Example 1. Bounds on the energy as Ni–H5 changes: NiH₄²⁻ (singlet), in 6-31G

NiH₄²⁻, tetrahedral at the metal. Its nuclei are fixed at these points, in Å:
Ni 0 0 0
H2 0.717 0.507 1.241
H3 −1.433 0.507 0
H4 0.717 0.507 −1.241
H5 0 −1.52 0
We keep 16 electrons in 26 localized RHF/6-31G orbitals, and freeze 18 core electrons. They are 8 filled, 2 empty valence and 16 outer. We vary Ni–H5, and find the orbitals anew at each point.

At each point H is the Hamiltonian in those orbitals, defined by its integrals rounded to doubles, and E₀ is its lowest singlet energy, in this finite basis and not the continuum. Energies are in millihartree, measured from −1508.48320 hartree. Hartree–Fock means the solution that our iterations reach, which need not be the lowest. Bounds are proved, rounding errors included, and other numbers are only computed. The bounds are rounded outwards, and the windows between them come from the printed numbers. A solve can stop short of its optimum, usually by under 0.1 millihartree, so two solves of the same program can differ slightly.

A lower bound L comes from a semidefinite program that writes H − L as a sum of squares, plus terms that vanish at this electron number and spin. The P, Q and G conditions supply the squares O†O in which O is a sum of terms a_p a_q (P), of terms a†_p a†_q (Q), or of terms a†_p a_q and a constant (G). The T2′ condition supplies (C + u)†(C + u) + (C + v)(C + v)†, whose three-body parts cancel. Here C is a sum of cubic terms a†_p a_q a_r, and u and v are sums of single annihilators. The T1 condition supplies C†C + CC† with C a sum of terms a_p a_q a_r. For a singlet, T1 and T2′ each split by the spin of C, into a doublet and a quartet part. The quartet part of T2′ has no u or v, so it is plain T2. The dual program minimizes the energy over one- and two-electron density matrices that give the vanishing terms a zero mean and no allowed square a negative one. No real state need have these relaxed density matrices. A square's mean is a quadratic form in its coefficients, so each condition says that this form's matrix has no negative eigenvalue. To write it, we normal-order the terms with respect to Hartree–Fock, and count distinct products of spin-orbital operators as orthonormal.

In the tables of lower bounds, each row adds its own conditions to P, Q and G. T2′ there means its doublet part. Some rows restrict the index triples pqr of C, but not u and v. Occupied means filled in Hartree–Fock, and outer orbitals are the empty ones beyond the valence shells. Before the bound comes the lowest eigenvalue of the added matrix at the relaxed density matrices of P, Q and G (in the last row, of T1 and the T2 quartet at those of T2′), in thousandths. A negative eigenvalue is a violation, and any above −0.05 is shown as 0. The charge is the net charge of H5, from intrinsic atomic orbitals (built on a minimal ANO-RCC basis, with no 4p shell on Ni), with each outer orbital counted on its own atom.

Upper bounds come from selected-CI trial states of up to about a million determinants. For each state we try two or more choices of orbitals and starting point, suggested by a rough solve with the whole T2′ doublet, and keep the most promising. The number in brackets after each upper bound is the state's second-order perturbation correction, which estimates how far the bound is from the truth, unless the search has missed a lower state. Where a second-order correction has too many terms to sum, we estimate it from a random sample of them. After the rough solve, each solve starts near the trial state's density matrices or from an earlier solution, so a relaxed value that hardly affects the lower bound can stay too close to the trial state's.

To gauge the correlation, we look at some of the strongest pair excitations, which move both electrons of a filled orbital i to an empty one a. Each couples to Hartree–Fock by K = (ia|ia) and lies Δ above it, so mixing in that one alone changes the energy by Δ/2 − √(Δ²/4 + K²). We also test some standard approximations, for the same H, against the bounds, and round them towards the bounds. The Hartree–Fock and coupled-cluster equations have several solutions, and we give the ones that our iterations reach. Our Hartree–Fock solution need not be the lowest, and the approximations' errors depend on it. A leading U means that the method starts from unrestricted Hartree–Fock. Such a method mixes spins, so it may describe a lower state of another spin. We seek an unrestricted Hartree–Fock solution from ten random starts, go on with the most promising, and give it wherever it converges to more than 0.1 below the restricted one. We discard a search that doesn't converge, even if it has already gone far lower.

At 1.52 Å.
Hartree–Fock gives 0.0. Our unrestricted search doesn't converge to a solution more than 0.1 lower here, so we discard it, however low it has gone.
Pair excitations: d′′′(Ni) → d′′′′(Ni) has K = 41 and Δ = 117, which give −12.9; d′(Ni) → d′′′′(Ni) has K = 35 and Δ = 117, which give −9.7.
Approximations: MP2 −228.0, CCSD −283.9, CCSD(T) −300.0.
The trial state has the natural occupations …, 1.92, 1.04, 1.03, 0.07, … and the charge −0.60, and gives E₀ ≤ −296.2 (−9.4).
conditions | T2′ triples | lowest eigenvalue | E₀ ≥ | window | relaxed charge
P, Q and G alone | 0 | – | −451.9 | 155.7 | −0.57
T2 quartet | – | −26.3 | −419.1 | 122.9 | −0.56
T2′ with q and r occupied | 1664 | −36.1 | −426.5 | 130.3 | −0.56
T2′ with no outer index | 1000 | −29.6 | −442.9 | 146.7 | −0.56
T2′ with at most one outer index | 5800 | −68.0 | −357.2 | 61.0 | −0.56
T2′ in full | 17576 | −90.2 | −325.8 | 29.6 | −0.58
T2′, T1 and the T2 quartet | – | −4.0 | −323.9 | 27.7 | −0.58
Too high: MP2 by at least 68.2 and CCSD by at least 12.3. Between the bounds or within 0.1 of them: CCSD(T).

At 1.75 Å, where the nuclei that differ from the full geometry above are at H5 0 −1.75 0.
Hartree–Fock gives −16.0. Our unrestricted search doesn't converge to a solution more than 0.1 lower here, so we discard it, however low it has gone.
Pair excitations: d′′(Ni) → d′′′′(Ni) has K = 41 and Δ = 110, which give −13.6; d′′′(Ni) → d′′′′(Ni) has K = 40 and Δ = 112, which give −12.8.
Approximations: MP2 −235.5, CCSD −289.2, CCSD(T) −305.3.
The trial state has the natural occupations …, 1.91, 1.31, 0.75, 0.06, … and the charge −0.75, and gives E₀ ≤ −301.9 (−9.5).
conditions | T2′ triples | lowest eigenvalue | E₀ ≥ | window | relaxed charge
P, Q and G alone | 0 | – | −455.9 | 154.0 | −0.60
T2 quartet | – | −27.4 | −423.5 | 121.6 | −0.60
T2′ with q and r occupied | 1664 | −37.7 | −430.6 | 128.7 | −0.60
T2′ with no outer index | 1000 | −31.0 | −446.3 | 144.4 | −0.60
T2′ with at most one outer index | 5800 | −72.9 | −362.0 | 60.1 | −0.62
T2′ in full | 17576 | −94.5 | −331.6 | 29.7 | −0.65
T2′, T1 and the T2 quartet | – | −4.9 | −329.5 | 27.6 | −0.66
Too high: MP2 by at least 66.4 and CCSD by at least 12.7. Between the bounds or within 0.1 of them: CCSD(T).

At 2.10 Å, where the nuclei that differ from the full geometry above are at H5 0 −2.1 0.
Hartree–Fock gives −20.6, and unrestricted −95.5 with ⟨S²⟩ = 1.02.
Pair excitations: d′′(Ni) → d′′′′(Ni) has K = 42 and Δ = 109, which give −14.3; d′′′(Ni) → d′′′′(Ni) has K = 41 and Δ = 112, which give −13.4.
Approximations: MP2 −233.9, CCSD −285.8, CCSD(T) −300.6, UMP2 −288.5, UCCSD −330.2, UCCSD(T) −343.1.
The trial state has the natural occupations …, 1.92, 1.21, 0.84, 0.05, … and the charge −0.76, and gives E₀ ≤ −297.0 (−10.8).
conditions | T2′ triples | lowest eigenvalue | E₀ ≥ | window | relaxed charge
P, Q and G alone | 0 | – | −446.8 | 149.8 | −0.61
T2 quartet | – | −29.0 | −415.2 | 118.2 | −0.61
T2′ with q and r occupied | 1664 | −37.3 | −423.2 | 126.2 | −0.62
T2′ with no outer index | 1000 | −33.2 | −437.0 | 140.0 | −0.62
T2′ with at most one outer index | 5800 | −76.5 | −355.3 | 58.3 | −0.65
T2′ in full | 17576 | −97.7 | −326.3 | 29.3 | −0.69
T2′, T1 and the T2 quartet | – | −5.9 | −323.9 | 26.9 | −0.70
Too low: UCCSD by at least 6.3 and UCCSD(T) by at least 19.2. Too high: MP2 by at least 63.1, CCSD by at least 11.2 and UMP2 by at least 8.5. Between the bounds or within 0.1 of them: CCSD(T).

At 2.50 Å, where the nuclei that differ from the full geometry above are at H5 0 −2.5 0.
Hartree–Fock gives −15.8, and unrestricted −90.3 with ⟨S²⟩ = 1.02.
Pair excitations: d′′(Ni) → d′′′′(Ni) has K = 42 and Δ = 110, which give −14.2; d′′′(Ni) → d′′′′(Ni) has K = 41 and Δ = 113, which give −13.3.
Approximations: MP2 −225.7, CCSD −275.4, CCSD(T) −289.4, UMP2 −280.4, UCCSD −321.5, UCCSD(T) −334.1.
The trial state has the natural occupations …, 1.93, 1.10, 0.95, 0.05, … and the charge −0.77, and gives E₀ ≤ −286.0 (−11.7).
conditions | T2′ triples | lowest eigenvalue | E₀ ≥ | window | relaxed charge
P, Q and G alone | 0 | – | −432.3 | 146.3 | −0.63
T2 quartet | – | −30.4 | −401.2 | 115.2 | −0.62
T2′ with q and r occupied | 1664 | −36.5 | −410.5 | 124.5 | −0.62
T2′ with no outer index | 1000 | −35.0 | −422.4 | 136.4 | −0.62
T2′ with at most one outer index | 5800 | −78.7 | −343.1 | 57.1 | −0.66
T2′ in full | 17576 | −99.8 | −315.0 | 29.0 | −0.70
T2′, T1 and the T2 quartet | – | −6.1 | −312.6 | 26.6 | −0.72
Too low: UCCSD by at least 8.9 and UCCSD(T) by at least 21.5. Too high: MP2 by at least 60.3, CCSD by at least 10.6 and UMP2 by at least 5.6. Between the bounds or within 0.1 of them: CCSD(T).

At 2.95 Å, where the nuclei that differ from the full geometry above are at H5 0 −2.95 0.
Hartree–Fock gives −9.2, and unrestricted −83.1 with ⟨S²⟩ = 1.02.
Pair excitations: d′′(Ni) → d′′′′(Ni) has K = 42 and Δ = 112, which give −14.0; d′′′(Ni) → d′′′′(Ni) has K = 40 and Δ = 115, which give −12.5.
Approximations: MP2 −217.4, CCSD −265.2, CCSD(T) −278.5, UMP2 −271.7, UCCSD −312.1, UCCSD(T) −324.5.
The trial state has the natural occupations …, 1.92, 1.50, 0.58, 0.05, … and the charge −0.82, and gives E₀ ≤ −274.6 (−9.2).
conditions | T2′ triples | lowest eigenvalue | E₀ ≥ | window | relaxed charge
P, Q and G alone | 0 | – | −419.2 | 144.6 | −0.64
T2 quartet | – | −32.9 | −388.6 | 114.0 | −0.63
T2′ with q and r occupied | 1664 | −36.0 | −398.8 | 124.2 | −0.63
T2′ with no outer index | 1000 | −35.2 | −409.4 | 134.8 | −0.63
T2′ with at most one outer index | 5800 | −80.2 | −331.9 | 57.3 | −0.66
T2′ in full | 17576 | −101.5 | −304.4 | 29.8 | −0.71
T2′, T1 and the T2 quartet | – | −8.3 | −301.6 | 27.0 | −0.73
Too low: UCCSD by at least 10.5 and UCCSD(T) by at least 22.9. Too high: MP2 by at least 57.2, CCSD by at least 9.4 and UMP2 by at least 2.9. Between the bounds or within 0.1 of them: CCSD(T).

At 3.60 Å, where the nuclei that differ from the full geometry above are at H5 0 −3.6 0.
Hartree–Fock gives −3.9, and unrestricted −76.7 with ⟨S²⟩ = 1.02.
Pair excitations: d′′(Ni) → d′′′′(Ni) has K = 41 and Δ = 115, which give −13.1; d′′′(Ni) → d′′′′(Ni) has K = 40 and Δ = 117, which give −12.4.
Approximations: MP2 −211.6, CCSD −257.4, CCSD(T) −270.1, UMP2 −264.9, UCCSD −304.2, UCCSD(T) −316.3.
The trial state has the natural occupations …, 1.92, 1.55, 0.52, 0.05, … and the charge −0.88, and gives E₀ ≤ −266.7 (−8.6).
conditions | T2′ triples | lowest eigenvalue | E₀ ≥ | window | relaxed charge
P, Q and G alone | 0 | – | −409.3 | 142.6 | −0.66
T2 quartet | – | −34.8 | −378.9 | 112.2 | −0.64
T2′ with q and r occupied | 1664 | −35.4 | −389.5 | 122.8 | −0.65
T2′ with no outer index | 1000 | −34.2 | −399.6 | 132.9 | −0.64
T2′ with at most one outer index | 5800 | −81.1 | −323.7 | 57.0 | −0.66
T2′ in full | 17576 | −102.7 | −296.4 | 29.7 | −0.71
T2′, T1 and the T2 quartet | – | −9.6 | −293.3 | 26.6 | −0.74
Too low: UCCSD by at least 10.9 and UCCSD(T) by at least 23.0. Too high: MP2 by at least 55.1, CCSD by at least 9.3 and UMP2 by at least 1.8. Between the bounds or within 0.1 of them: CCSD(T).

The best bounds put the energy relative to 1.52 Å in these intervals.
point | at least | at most
1.75 Å | −33.3 | 22.0
2.10 Å | −27.7 | 26.9
2.50 Å | −16.4 | 37.9
2.95 Å | −5.4 | 49.3
3.60 Å | 2.9 | 57.2
They prove that the lowest of these points is 1.52 Å, 1.75 Å, 2.10 Å or 2.50 Å, but don't decide which.

Example 2. Bounds on the energy as P–H6 changes: phosphorane, in 6-31G

The definitions and methods carry over from above, with every symbol now referring to this example.

Phosphorane (H₅P, SMILES [PH5]). Its nuclei are fixed at these points, in Å:
P 0 0 0
H2 1.487 0 0
H3 0 −1.198 −0.692
H4 −1.487 0 0
H5 0 1.198 −0.692
H6 0 0 1.383
We keep 10 electrons in 18 localized RHF/6-31G orbitals, and freeze 10 core electrons. They are 5 filled, 4 empty valence and 9 outer. We vary P–H6, and find the orbitals anew at each point.

Energies are in millihartree, measured from −343.38815 hartree.

Our Hartree–Fock solution need not be the lowest, and the approximations' errors depend on it.

At 1.38 Å.
Hartree–Fock gives 0.0.
Pair excitations: σ(P–H5) → σ*(P–H5) has K = 128 and Δ = 1401, which give −11.6; σ(P–H4) → σ*(H2–P–H4) has K = 91 and Δ = 1610, which give −5.1.
Approximations: MP2 −83.4, CCSD −110.9, CCSD(T) −112.5.
The trial state has the natural occupations …, 1.97, 1.95, 0.04, 0.03, …, and gives E₀ ≤ −112.9 (−0.01).
conditions | T2′ triples | lowest eigenvalue | E₀ ≥ | window
P, Q and G alone | 0 | – | −146.6 | 33.7
T1 | – | −11.6 | −131.8 | 18.9
T2 quartet | – | −10.1 | −129.9 | 17.0
T2′ with at most one outer index | 2916 | −25.7 | −117.9 | 5.0
T2′ in full | 5832 | −26.1 | −113.7 | 0.8
T2′, T1 and the T2 quartet | – | 0 | −113.7 | 0.8
Too high: MP2 by at least 29.5, CCSD by at least 2.0 and CCSD(T) by at least 0.4.

At 1.65 Å, where the nuclei that differ from the full geometry above are at H6 0 0 1.65.
Hartree–Fock gives 9.0.
Pair excitations: σ(P–H6) → σ*(P–H6) has K = 125 and Δ = 1021, which give −15.1; σ(P–H3) → σ*(P–H3) has K = 128 and Δ = 1408, which give −11.5.
Approximations: MP2 −78.8, CCSD −109.6, CCSD(T) −111.6.
The trial state has the natural occupations …, 1.96, 1.92, 0.07, 0.03, …, and gives E₀ ≤ −112.2 (−0.01).
conditions | T2′ triples | lowest eigenvalue | E₀ ≥ | window
P, Q and G alone | 0 | – | −147.6 | 35.4
T1 | – | −13.8 | −132.0 | 19.8
T2 quartet | – | −11.7 | −130.3 | 18.1
T2′ with at most one outer index | 2916 | −28.2 | −117.3 | 5.1
T2′ in full | 5832 | −28.6 | −113.1 | 0.9
T2′, T1 and the T2 quartet | – | 0 | −113.1 | 0.9
Too high: MP2 by at least 33.4, CCSD by at least 2.6 and CCSD(T) by at least 0.6.

At 1.95 Å, where the nuclei that differ from the full geometry above are at H6 0 0 1.95.
Hartree–Fock gives 37.3, and unrestricted 30.9 with ⟨S²⟩ = 0.47.
Pair excitations: σ(P–H4) → σ*(H4–P–H6) has K = 120 and Δ = 1141, which give −12.5; σ(P–H3) → σ*(P–H3) has K = 126 and Δ = 1415, which give −11.1.
Approximations: MP2 −56.1, CCSD −92.9, CCSD(T) −95.6, UMP2 −48.9, UCCSD −91.6, UCCSD(T) −94.9.
The trial state has the natural occupations …, 1.96, 1.85, 0.15, 0.03, …, and gives E₀ ≤ −96.5 (−0.01).
conditions | T2′ triples | lowest eigenvalue | E₀ ≥ | window
P, Q and G alone | 0 | – | −133.0 | 36.5
T1 | – | −13.8 | −117.1 | 20.6
T2 quartet | – | −12.4 | −115.8 | 19.3
T2′ with at most one outer index | 2916 | −30.1 | −101.7 | 5.2
T2′ in full | 5832 | −31.0 | −97.6 | 1.1
T2′, T1 and the T2 quartet | – | 0 | −97.6 | 1.1
Too high: MP2 by at least 40.4, CCSD by at least 3.6, CCSD(T) by at least 0.9, UMP2 by at least 47.6, UCCSD by at least 4.9 and UCCSD(T) by at least 1.6.

At 2.35 Å, where the nuclei that differ from the full geometry above are at H6 0 0 2.35.
Hartree–Fock gives 76.0, and unrestricted 36.0 with ⟨S²⟩ = 0.86.
Pair excitations: σ(P–H5) → σ*(P–H5) has K = 130 and Δ = 1326, which give −12.6; σ(P–H2) → σ*(H2–P–H6) has K = 117 and Δ = 1265, which give −10.7.
Approximations: MP2 −25.7, CCSD −72.8, CCSD(T) −77.5, UMP2 −36.2, UCCSD −70.0, UCCSD(T) −73.7.
The trial state has the natural occupations …, 1.96, 1.69, 0.31, 0.03, …, and gives E₀ ≤ −78.5 (−0.01).
conditions | T2′ triples | lowest eigenvalue | E₀ ≥ | window
P, Q and G alone | 0 | – | −115.2 | 36.7
T1 | – | −12.9 | −99.9 | 21.4
T2 quartet | – | −12.2 | −98.7 | 20.2
T2′ with at most one outer index | 2916 | −30.7 | −84.0 | 5.5
T2′ in full | 5832 | −32.8 | −79.7 | 1.2
T2′, T1 and the T2 quartet | – | −0.1 | −79.7 | 1.2
Too high: MP2 by at least 52.8, CCSD by at least 5.7, CCSD(T) by at least 1.0, UMP2 by at least 42.3, UCCSD by at least 8.5 and UCCSD(T) by at least 4.8.

At 2.85 Å, where the nuclei that differ from the full geometry above are at H6 0 0 2.85.
Hartree–Fock gives 116.5, and unrestricted 35.9 with ⟨S²⟩ = 0.98.
Pair excitations: σ(P–H5) → σ*(P–H5) has K = 131 and Δ = 1313, which give −12.9; σ(P–H2) → σ*(H2–P–H6) has K = 117 and Δ = 1245, which give −10.9.
Approximations: MP2 3.3, CCSD −57.7, CCSD(T) −66.3, UMP2 −33.8, UCCSD −59.9, UCCSD(T) −61.6.
The trial state has the natural occupations …, 1.96, 1.45, 0.55, 0.03, …, and gives E₀ ≤ −66.0 (−0.01).
conditions | T2′ triples | lowest eigenvalue | E₀ ≥ | window
P, Q and G alone | 0 | – | −102.5 | 36.5
T1 | – | −12.9 | −87.7 | 21.7
T2 quartet | – | −13.4 | −86.8 | 20.8
T2′ with at most one outer index | 2916 | −31.3 | −71.8 | 5.8
T2′ in full | 5832 | −34.2 | −67.3 | 1.3
T2′, T1 and the T2 quartet | – | −0.2 | −67.3 | 1.3
Too high: MP2 by at least 69.3, CCSD by at least 8.3, UMP2 by at least 32.2, UCCSD by at least 6.1 and UCCSD(T) by at least 4.4. Between the bounds or within 0.1 of them: CCSD(T).

At 3.50 Å, where the nuclei that differ from the full geometry above are at H6 0 0 3.5.
Hartree–Fock gives 155.1, and unrestricted 35.5 with ⟨S²⟩ = 1.02.
Pair excitations: σ(P–H3) → σ*(P–H3) has K = 131 and Δ = 1311, which give −13.0; σ(P–H4) → σ*(H4–P–H6) has K = 115 and Δ = 1227, which give −10.7.
Approximations: MP2 22.6, CCSD −50.3, CCSD(T) −65.5, UMP2 −33.4, UCCSD −58.3, UCCSD(T) −59.4.
The trial state has the natural occupations …, 1.96, 1.22, 0.79, 0.03, …, and gives E₀ ≤ −60.9 (−0.01).
conditions | T2′ triples | lowest eigenvalue | E₀ ≥ | window
P, Q and G alone | 0 | – | −96.8 | 35.9
T1 | – | −12.7 | −82.4 | 21.5
T2 quartet | – | −14.4 | −81.6 | 20.7
T2′ with at most one outer index | 2916 | −30.7 | −66.9 | 6.0
T2′ in full | 5832 | −34.2 | −62.2 | 1.3
T2′, T1 and the T2 quartet | – | −0.2 | −62.2 | 1.3
Too low: CCSD(T) by at least 3.3. Too high: MP2 by at least 83.5, CCSD by at least 10.6, UMP2 by at least 27.5, UCCSD by at least 2.6 and UCCSD(T) by at least 1.5.

The best bounds put the energy relative to 1.38 Å in these intervals.
point | at least | at most
1.65 Å | −0.2 | 1.5
1.95 Å | 15.3 | 17.2
2.35 Å | 33.2 | 35.2
2.85 Å | 45.6 | 47.7
3.50 Å | 50.7 | 52.8
They prove that the lowest of these points is 1.38 Å or 1.65 Å, but don't decide which.

Example 3. Bounds on the energy as P2–H6 changes: diphosphane, in 6-31G

The definitions and methods carry over from above, with every symbol now referring to this example.

Diphosphane (H₄P₂, SMILES PP, with its heavy atoms numbered from the left). Its nuclei are fixed at these points, in Å:
P1 −0.129 0.043 −1.068
P2 0.129 −0.043 1.068
H3 1.051 0.757 −1.277
H4 0.513 −1.176 −1.289
H5 −1.051 −0.757 1.277
H6 −0.513 1.176 1.289
We keep 14 electrons in 24 localized RHF/6-31G orbitals, and freeze 20 core electrons. They are 7 filled, 5 empty valence and 12 outer. We vary P2–H6, and find the orbitals anew at each point.

Energies are in millihartree, measured from −683.64199 hartree.

In the tables of lower bounds, each row adds its own conditions to P, Q and G. Before the bound comes the lowest eigenvalue of the added matrix at the relaxed density matrices of P, Q and G, in thousandths.

Our Hartree–Fock solution need not be the lowest, and the approximations' errors depend on it.

At 1.40 Å.
Hartree–Fock gives 0.0.
Pair excitations: σ(P1–H4) → σ*(P1–H4) has K = 134 and Δ = 1296, which give −13.7; σ(P1–P2) → σ*(P1–P2) has K = 93 and Δ = 1066, which give −8.1.
Approximations: MP2 −115.4, CCSD −148.2, CCSD(T) −150.2.
The trial state has the natural occupations …, 1.96, 1.96, 0.05, 0.04, …, and gives E₀ ≤ −150.1 (−0.71).
conditions | T2′ triples | lowest eigenvalue | E₀ ≥ | window
P, Q and G alone | 0 | – | −199.3 | 49.2
T1 | – | −12.2 | −181.4 | 31.3
T2′ with at most one outer index | 6912 | −31.1 | −158.1 | 8.0
T2′ in full | 13824 | −32.5 | −152.0 | 1.9
Too high: MP2 by at least 34.7 and CCSD by at least 1.9. Between the bounds or within 0.1 of them: CCSD(T).

At 1.60 Å, where the nuclei that differ from the full geometry above are at H6 −0.606 1.354 1.322.
Hartree–Fock gives 8.0.
Pair excitations: σ(P2–H6) → σ*(P2–H6) has K = 135 and Δ = 983, which give −18.2; σ(P1–H3) → σ*(P1–H3) has K = 134 and Δ = 1297, which give −13.7.
Approximations: MP2 −110.6, CCSD −145.1, CCSD(T) −147.2.
The trial state has the natural occupations …, 1.95, 1.95, 0.05, 0.04, …, and gives E₀ ≤ −147.1 (−0.72).
conditions | T2′ triples | lowest eigenvalue | E₀ ≥ | window
P, Q and G alone | 0 | – | −197.1 | 50.0
T1 | – | −12.6 | −179.1 | 32.0
T2′ with at most one outer index | 6912 | −32.1 | −155.2 | 8.1
T2′ in full | 13824 | −33.9 | −149.1 | 2.0
Too high: MP2 by at least 36.5 and CCSD by at least 2.0. Between the bounds or within 0.1 of them: CCSD(T).

At 1.90 Å, where the nuclei that differ from the full geometry above are at H6 −0.745 1.617 1.369.
Hartree–Fock gives 43.3.
Pair excitations: σ(P2–H6) → σ*(P2–H6) has K = 137 and Δ = 665, which give −27.1; σ(P1–H3) → σ*(P1–H3) has K = 134 and Δ = 1297, which give −13.7.
Approximations: MP2 −80.3, CCSD −118.9, CCSD(T) −121.5.
The trial state has the natural occupations …, 1.95, 1.90, 0.10, 0.05, …, and gives E₀ ≤ −121.5 (−0.79).
conditions | T2′ triples | lowest eigenvalue | E₀ ≥ | window
P, Q and G alone | 0 | – | −172.9 | 51.4
T1 | – | −13.5 | −154.6 | 33.1
T2′ with at most one outer index | 6912 | −33.3 | −129.8 | 8.3
T2′ in full | 13824 | −35.7 | −123.7 | 2.2
Too high: MP2 by at least 41.2 and CCSD by at least 2.6. Between the bounds or within 0.1 of them: CCSD(T).

At 2.30 Å, where the nuclei that differ from the full geometry above are at H6 −0.929 1.966 1.432.
Hartree–Fock gives 96.9, and unrestricted 71.7 with ⟨S²⟩ = 0.71.
Pair excitations: σ(P2–H6) → σ*(P2–H6) has K = 140 and Δ = 417, which give −42.6; σ(P2–H5) → σ*(P2–H5) has K = 134 and Δ = 1305, which give −13.6.
Approximations: MP2 −35.3, CCSD −82.7, CCSD(T) −86.5, UMP2 −33.0, UCCSD −81.7, UCCSD(T) −85.6.
The trial state has the natural occupations …, 1.95, 1.78, 0.22, 0.05, …, and gives E₀ ≤ −86.5 (−0.88).
conditions | T2′ triples | lowest eigenvalue | E₀ ≥ | window
P, Q and G alone | 0 | – | −140.3 | 53.8
T1 | – | −14.7 | −121.3 | 34.8
T2′ with at most one outer index | 6912 | −35.3 | −95.3 | 8.8
T2′ in full | 13824 | −38.3 | −89.0 | 2.5
Too high: MP2 by at least 51.2, CCSD by at least 3.8, UMP2 by at least 53.5, UCCSD by at least 4.8 and UCCSD(T) by at least 0.9. Between the bounds or within 0.1 of them: CCSD(T).

At 2.75 Å, where the nuclei that differ from the full geometry above are at H6 −1.136 2.359 1.503.
Hartree–Fock gives 149.6, and unrestricted 79.7 with ⟨S²⟩ = 0.92.
Pair excitations: σ(P2–H6) → σ*(P2–H6) has K = 147 and Δ = 263, which give −65.7; σ(P2–H5) → σ*(P2–H5) has K = 135 and Δ = 1304, which give −13.8.
Approximations: MP2 4.2, CCSD −56.7, CCSD(T) −63.1, UMP2 −21.2, UCCSD −56.3, UCCSD(T) −60.1.
The trial state has the natural occupations …, 1.95, 1.56, 0.45, 0.05, …, and gives E₀ ≤ −62.4 (−1.1).
conditions | T2′ triples | lowest eigenvalue | E₀ ≥ | window
P, Q and G alone | 0 | – | −117.8 | 55.4
T1 | – | −15.4 | −98.7 | 36.3
T2′ with at most one outer index | 6912 | −37.4 | −72.0 | 9.6
T2′ in full | 13824 | −41.8 | −65.4 | 3.0
Too high: MP2 by at least 66.6, CCSD by at least 5.7, UMP2 by at least 41.2, UCCSD by at least 6.1 and UCCSD(T) by at least 2.3. Between the bounds or within 0.1 of them: CCSD(T).

At 3.35 Å, where the nuclei that differ from the full geometry above are at H6 −1.412 2.883 1.599.
Hartree–Fock gives 201.3, and unrestricted 81.8 with ⟨S²⟩ = 0.99.
Pair excitations: σ(P2–H6) → σ*(P2–H6) has K = 159 and Δ = 156, which give −99.1; σ(P2–H5) → σ*(P2–H5) has K = 135 and Δ = 1305, which give −13.8.
Approximations: MP2 32.0, CCSD −43.3, CCSD(T) −54.4, UMP2 −18.2, UCCSD −47.8, UCCSD(T) −50.0.
The trial state has the natural occupations …, 1.95, 1.28, 0.72, 0.05, …, and gives E₀ ≤ −51.1 (−1.2).
conditions | T2′ triples | lowest eigenvalue | E₀ ≥ | window
P, Q and G alone | 0 | – | −106.6 | 55.5
T1 | – | −15.3 | −87.7 | 36.6
T2′ with at most one outer index | 6912 | −38.6 | −61.2 | 10.1
T2′ in full | 13824 | −44.2 | −54.4 | 3.3
Too high: MP2 by at least 83.1, CCSD by at least 7.8, UMP2 by at least 32.9, UCCSD by at least 3.3 and UCCSD(T) by at least 1.1. Between the bounds or within 0.1 of them: CCSD(T).

The best bounds put the energy relative to 1.40 Å in these intervals.
point | at least | at most
1.60 Å | 1.0 | 4.9
1.90 Å | 26.4 | 30.5
2.30 Å | 61.1 | 65.5
2.75 Å | 84.7 | 89.6
3.35 Å | 95.7 | 100.9
They prove that 1.40 Å is the lowest of these points.